Ground state of 10 particles with the image-screened repulsion 1/r − 1/√(r² + 1) in a 2D harmonic trap

10 identical classical particles move in 2 dimensions, each with the energy U = ρ²/2 at distance ρ from the centre. Each of the 45 pairs adds v = 1/r − 1/√(r² + 1), with r the straight-line distance. Enclose the lowest energy E₀ over all configurations.

Bounds are rounded outwards (lower ones down, upper ones up). Gaps come from the printed bounds.

The tangent in r² at r = 1.59 gives v ≥ 0.22026 − 0.048939r² (rounded outwards). As Σ_pairs r² ≤ 10 Σρ², each particle is left with U − 0.48939ρ² ≥ 0, and E₀ ≥ 9.91. A regular 10-gon at ρ = 1.25 has the distances 0.773, 1.469, 2.023, 2.378, 2.5. Unrounded, they give v = 0.503, 0.118, 0.0512, 0.0329, 0.0286, with U = 0.7813, so E₀ ≤ 15.01.

The best of 600 numerical descents (one mirror line), with its particles grouped by ρ, and with distances and energies from the unrounded positions:
particles | ρ | azimuths φ (°) | nearest r | ΣU | Σv within
3 | 0.54 to 0.57 | 61 180 299 | 0.94 to 0.95 | 0.4539 | 0.9775
7 | 1.29 to 1.46 | 0 50 104 152 208 256 310 | 0.94 to 1.14 | 6.7957 | 1.7892
Pairs between rows add 3.4370. The total, verified and rounded up, gives E₀ ≤ 13.454.

Let K(x, x′) = Σ_m K_m(ρ, ρ′) cos m(φ − φ′). If each K_m is a positive semidefinite form in a few functions of ρ, then Σ_ij K, with i = j included, is a sum of squares. Subtracting it and sharing the one-body terms among the pairs gives E₀ ≥ 45 min [v − 2K(x, x′) + W(x) + W(x′)] with W = [U − K(x, x)]/9. With functions adapted to the trial configuration above, a semidefinite program picks K at sampled positions, and the minimum is then bounded rigorously on small cells, and far out by the growth of U. Its dual, the relaxed optimum, is a pair distribution that no configuration need have. The table gives its (uncertified) particle count and mean ρ in zones cut midway between the rows above. Gaps are relative to 10a|v′(a)| = 7.03, with a = 0.954 the median nearest distance.
functions for m = 0, 1, … | relaxed optimum | lower bound | gap | seconds
3 1 1 | 5.59 at 0.69, 4.41 at 1.4 | 11.04 | 34% | 9.0
3 2 1 1 1 | 3.86 at 0.81, 6.14 at 1.24 | 12.29 | 17% | 5.6
5 3 2 2 2 1 1 | 2.44 at 0.5, 7.56 at 1.33 | 13.279 | 2.5% | 6.2
6 4 4 3 3 3 2 2 1 1 1 | 2.58 at 0.51, 7.42 at 1.36 | 13.417 | 0.53% | 9.1
8 6 6 5 5 4 4 3 3 3 2 2 2 1 1 | 2.53 at 0.5, 7.47 at 1.36 | 13.432 | 0.31% | 18

A harmonic costs nothing on a thin ring where its own sum vanishes. On the trial's largest row, the unrounded angles give Σ_ij cos m(φ − φ′) = 0.003, 7×10⁻⁷, 0.13, 0.21, 0.0005, 0.08, 47.35, 0.23, 0.002, 1.59, 1.37, 0.02, 0.25, 42.66 for m = 1 to 14. Of the best kernel's gap of 0.022 (with shares from unrounded values), 38% is the trial's Σ_ij K, led by m = 0 (17%), m = 4 (9%), m = 10 (4%) and m = 3 (3%). Passing from sampled positions to whole cells loses 12%, and the rest is pairs above the minimum.

The number n of particles with ρ < 0.9375 is 3 in the trial and 2.53 in the best kernel's relaxed optimum. Once n is fixed, pairs with two, one or no particles there can have separate minima. For n = 3 a new kernel gives 3 × 0.305569 + 21 × 0.299249 + 21 × 0.297062 ≥ 13.439. One more kernel is made for n = 0 to 2 together and one for n = 4 to 10 together (52 s in all), and each n takes the best bound from any kernel, the earlier ones included:
n | E, at least
0 | 13.585
1 | 13.525
2 | 13.452
3 | 13.439
4 | 13.490
5 | 13.566
6 to 10 | 13.643
Bounds above 13.454 rule out all but n = 2 and 3 for a ground state. In all, 13.439 ≤ E₀ ≤ 13.454, a gap of 0.21% against the tangent's 50%.